Density-matrix bounds for AlS₂⁻ as S1–Al–S2 bends, (8e, 6o)

The model geometry is linear, with these bond lengths in Å: each Al–S 2.05. From there the angle S1–Al–S2 is set to θ = 90°, 105°, 120°, 135°, 150°, 165° and 180°. At each point H is the Coulomb Hamiltonian of 8 electrons in the 6 natural orbitals of a ¹A₁ CASSCF/cc-pVDZ solution, with 19 inner orbitals (9 a₁, 1 a₂, 2 b₁, 7 b₂) kept full. This finite model is defined by its integrals in double precision, and its lower bounds say nothing about the continuum.

Orbitals at 165° (C2v labels; main atomic weights):
1 (b₁): π(Al–S); S 3p 74%, Al 3p 26%
2 (a₂): nonbonding π; S 3p 98%
3 (a₁): σ(Al–S); S 3p 65%, Al 3s 25%
4 (b₂): σ(Al–S); S 3p 84%, Al 3p 13%
5 (a₁): σ*(Al–S); Al 3s 40%, S 3p 34%
6 (b₁): π*(Al–S); Al 3p 71%, S 3p 25%

E(θ) is H's lowest singlet eigenvalue, in millihartree (mEh) from −1037.131 hartree. The correlation energy will mean its depth below the restricted Hartree–Fock solution of H that is reached from Φ, the closed-shell determinant of these orbitals with most weight in that state. How do the lower bounds hold up along this path, and do MP2 or coupled cluster fall below them?

Energy bounds are rounded outwards (lower ones down, upper ones up), and MP2, CCSD and CCSD(T) energies towards E. The bounds' gaps, and the percentages that follow, come from the printed numbers.

⟨H⟩ is linear in the one- and two-electron density matrices (the moments), so its minimum under conditions that every state obeys is a lower bound, here certified in interval arithmetic. The minimizing moments are called the optimum. With annihilators a, occupations n = a†a and their total N, ⟨B†B⟩ ≥ 0 for any linear combination B of monomials aa (D), a†a† (Q) or a†a (G). For aaa (T1) or a†aa (T2), the three-electron terms cancel in ⟨B†B + BB†⟩ ≥ 0. The moments are spin-invariant, and obey the sum rules ⟨X(N − 8)⟩ = ⟨XS_z⟩ = 0 for X = 1 or a†a.

Full CI gives the trial state Ψ (¹A₁), which is numerically exact, so the gaps below are the lower bounds' own slack.
θ | natural occupations | weight of Φ | correlation energy | E ≤
90° | 1.98 1.96 1.93 1.86 0.21 0.07 | 0.87 | 52.2 | 113.672
105° | 1.98 1.97 1.95 1.94 0.11 0.05 | 0.92 | 42.4 | 57.790
120° | 1.98 1.97 1.96 1.96 0.08 0.04 | 0.94 | 35.9 | 22.817
135° | 1.99 1.98 1.97 1.97 0.06 0.04 | 0.95 | 31.0 | −0.973
150° | 1.99 1.98 1.98 1.98 0.04 0.03 | 0.96 | 27.4 | −16.807
165° | 1.99 1.98 1.98 1.98 0.03 0.03 | 0.97 | 25.0 | −25.756
180° | 1.99 1.99 1.99 1.98 0.03 0.03 | 0.97 | 23.6 | −28.243

Lower bounds, with each gap as a share of the correlation energy:
θ | DQ | DQG | DQG+T1 | DQG+T1+T2
90° | 56.3 (110%) | 109.71 (7.6%) | 110.66 (5.8%) | 113.482 (0.36%)
105° | 3.3 (129%) | 54.99 (6.6%) | 55.71 (4.9%) | 57.696 (0.22%)
120° | −25.9 (136%) | 20.60 (6.2%) | 21.198 (4.5%) | 22.756 (0.17%)
135° | −44.4 (140%) | −2.809 (5.9%) | −2.281 (4.2%) | −1.015 (0.14%)
150° | −56.3 (144%) | −18.411 (5.9%) | −17.931 (4.1%) | −16.838 (0.11%)
165° | −62.9 (149%) | −27.231 (5.9%) | −26.786 (4.1%) | −25.781 (0.10%)
180° | −65.7 (159%) | −29.638 (5.9%) | −29.252 (4.3%) | −28.266 (0.097%)
mean seconds | 0.05 | 0.09 | 0.2 | 0.5

Next is the DQG optimum, uncertified. An eigenvalue is the least value of a condition's mean square over B with coefficients of norm 1 (– if above −10⁻⁵).
θ | DQG gap | largest difference from Ψ's occupations | T1 eigenvalue | T2 eigenvalue | gap closed by T1
90° | 3.962 | 0.029 | −0.0095 | −0.024 | 24%
105° | 2.80 | 0.014 | −0.0067 | −0.015 | 26%
120° | 2.217 | 0.0090 | −0.0051 | −0.011 | 27%
135° | 1.836 | 0.0067 | −0.0041 | −0.0078 | 29%
150° | 1.604 | 0.0060 | −0.0033 | −0.0062 | 30%
165° | 1.475 | 0.0053 | −0.0027 | −0.0051 | 30%
180° | 1.395 | 0.0048 | −0.0024 | −0.0049 | 28%

At 90°, where the DQG gap is largest in mEh, Ψ has the leading weights |222200⟩ 0.868, |222020⟩ 0.049, |212111⟩ 0.027 (digits are occupations of that point's natural orbitals, in order). The DQG optimum violates T2, for example on orbitals 2 [nonbonding π] and 6 [π*(Al–S)]. For B = a†₆↓a₆↑a₂↑ (braces are anticommutators), {B†, B} = n₂↑n₆↑(1−n₆↓) + (1−n₂↑)(1−n₆↑)n₆↓ = n₆↓ + n₂↑n₆↑ − n₂↑n₆↓ − n₆↑n₆↓ has the mean 0.0078 in Ψ, but −0.0017 in that optimum. Alone, this inequality gives E ≥ 109.74, closing 0.8% of the gap.

That optimum also violates T1, for example on orbitals 2 [nonbonding π], 3 [mixed], 4 [in-plane π(Al–S)], 5 [in-plane π*(Al–S)] and 6 [π*(Al–S)]. Take B₁ = a₄↑a₃↑a₂↓, B₂ = a₆↑a₅↑a₃↓ and B₃ = a₆↓a₅↑a₃↑, with {B₁†, B₂} = 0.
rounded mean of | Ψ | DQG
{B₁†, B₁} = n₂↓n₃↑n₄↑ + (1−n₂↓)(1−n₃↑)(1−n₄↑) = 1 − n₂↓ − n₃↑ − n₄↑ + n₂↓n₃↑ + n₂↓n₄↑ + n₃↑n₄↑ | 0.8852 | 0.8745
{B₂†, B₂} = n₃↓n₅↑n₆↑ + (1−n₃↓)(1−n₅↑)(1−n₆↑) | 0.0144 | 0.0105
{B₃†, B₃} = n₃↑n₅↑n₆↓ + (1−n₃↑)(1−n₅↑)(1−n₆↓) | 0.0125 | 0.0067
{B₁†, B₃} = −[n₃↑ + (1−n₃↑)]a†₂↓a†₄↑a₆↓a₅↑ = −a†₂↓a†₄↑a₆↓a₅↑ | 0.0761 | 0.0749
{B₂†, B₃} = [n₅↑ + (1−n₅↑)]a†₃↓a†₆↑a₆↓a₃↑ = a†₃↓a†₆↑a₆↓a₃↑ | 0.0026 | 0.0043
For B = B₁ + 4B₂ − 10B₃, the last column gives ⟨B†B + BB†⟩ = 0.8745 + 16×0.0105 + 100×0.0067 − 20×0.0749 − 80×0.0043 = −0.1295, against 0.6356 in Ψ. Alone, this 3×3 block gains next to nothing.

At 165°, Ψ has the leading weights |222200⟩ 0.969, |212111⟩ 0.0090, |121211⟩ 0.0054. The DQG optimum violates T2, for example on orbitals 1 [π(Al–S)], 3 [σ(Al–S)], 5 [σ*(Al–S)] and 6 [π*(Al–S)]. Take B₁ = a†₃↓a₅↑a₁↓ and B₂ = a†₃↓a₆↓a₃↑.
rounded mean of | Ψ | DQG
{B₁†, B₁} = n₁↓(1−n₃↓)n₅↑ + (1−n₁↓)n₃↓(1−n₅↑) = n₃↓ − n₁↓n₃↓ + n₁↓n₅↑ − n₃↓n₅↑ | 0.0080 | 0.0101
{B₂†, B₂} = n₃↑(1−n₃↓)n₆↓ + (1−n₃↑)n₃↓(1−n₆↓) | 0.0022 | −0.0002
{B₁†, B₂} = [(1−n₃↓) + n₃↓]a†₁↓a†₅↑a₆↓a₃↑ = a†₁↓a†₅↑a₆↓a₃↑ | −0.0031 | −0.0038
The last column's −0.0002 for B₂ is already impossible, and the cross term makes it worse. For B = B₁ + 2B₂, ⟨B†B + BB†⟩ = 0.0101 − 4×0.0002 − 4×0.0038 = −0.0059, against 0.0044 in Ψ. Alone, this 2×2 block gives E ≥ −27.094, closing 9.3% of the gap.

That optimum also violates T1, for example on orbitals 2 [nonbonding π], 3, 4 [σ(Al–S)], 5 [σ*(Al–S)] and 6 [π*(Al–S)]. Take B₁ = a₄↑a₃↑a₂↓ and B₂ = a₆↓a₅↑a₃↑.
rounded mean of | Ψ | DQG
{B₁†, B₁} = n₂↓n₃↑n₄↑ + (1−n₂↓)(1−n₃↑)(1−n₄↑) = 1 − n₂↓ − n₃↑ − n₄↑ + n₂↓n₃↑ + n₂↓n₄↑ + n₃↑n₄↑ | 0.9773 | 0.9766
{B₂†, B₂} = n₃↑n₅↑n₆↓ + (1−n₃↑)(1−n₅↑)(1−n₆↓) | 0.0033 | 0.0016
{B₁†, B₂} = −[n₃↑ + (1−n₃↑)]a†₂↓a†₄↑a₆↓a₅↑ = −a†₂↓a†₄↑a₆↓a₅↑ | 0.0471 | 0.0448
In the last column the cross term's size exceeds the Cauchy–Schwarz limit √(0.9766×0.0016) = 0.0395. For B = B₁ − 17B₂, ⟨B†B + BB†⟩ = 0.9766 + 289×0.0016 − 34×0.0448 = −0.0842, against 0.3296 in Ψ. Alone, this 2×2 block gives E ≥ −27.217, closing 0.9% of the gap.

At 180°, Ψ has the leading weights |222200⟩ 0.973, |221111⟩ 0.0081, |112211⟩ 0.0051. The DQG optimum violates T2, for example on orbitals 1 [π(Al–S)], 2 [σ(Al–S)], 5 [π*(Al–S)] and 6 [σ*(Al–S)]. Take B₁ = a†₂↓a₆↑a₁↓ and B₂ = a†₂↓a₅↓a₂↑.
rounded mean of | Ψ | DQG
{B₁†, B₁} = n₁↓(1−n₂↓)n₆↑ + (1−n₁↓)n₂↓(1−n₆↑) = n₂↓ − n₁↓n₂↓ + n₁↓n₆↑ − n₂↓n₆↑ | 0.0060 | 0.0076
{B₂†, B₂} = n₂↑(1−n₂↓)n₅↓ + (1−n₂↑)n₂↓(1−n₅↓) | 0.0019 | 0.0000
{B₁†, B₂} = [(1−n₂↓) + n₂↓]a†₁↓a†₆↑a₅↓a₂↑ = a†₁↓a†₆↑a₅↓a₂↑ | 0.0024 | 0.0029
In the last column B₂ has a mean square of about zero, which by Cauchy–Schwarz leaves no room for such a cross term. For B = B₁ − 2B₂, ⟨B†B + BB†⟩ = 0.0076 + 4×0.0000 − 4×0.0029 = −0.0040, against 0.0040 in Ψ. Alone, this 2×2 block, the better of two tried, gives E ≥ −29.594, closing 3.2% of the gap.

MP2, CCSD (iterated from the CISD amplitudes) and CCSD(T) are floating-point values for the same H, on the restricted Hartree–Fock solution that Φ relaxes to.
θ | HOMO–LUMO gap (hartree) | MP2 | CCSD | CCSD(T)
90° | 0.25 | 132.3 | 121.6 | 116.4
105° | 0.31 | 70.2 | 62.7 | 59.15
120° | 0.35 | 32.4 | 26.3 | 23.66
135° | 0.39 | 6.7 | 1.6 | −0.42
150° | 0.43 | −10.3 | −14.8 | −16.41
165° | 0.48 | −20.0 | −24.18 | −25.45
180° | 0.51 | −22.7 | −26.95 | −27.98
All the values shown lie above the upper bounds, and so above E.

One point's lower bound and another's upper bound enclose E(90°) − E(180°), which the trial energies put at 141.915.
conditions | at least | at most | width over that
DQG | 109.71 − (−28.243) = 137.953 | 113.672 − (−29.638) = 143.31 | 3.8%
DQG+T1 | 110.66 − (−28.243) = 138.903 | 113.672 − (−29.252) = 142.924 | 2.8%
DQG+T1+T2 | 113.482 − (−28.243) = 141.725 | 113.672 − (−28.266) = 141.938 | 0.15%
DQG proves that 180° is the lowest of these points in this orbital space, whereas DQ cannot rule out 135°, 150° or 165°.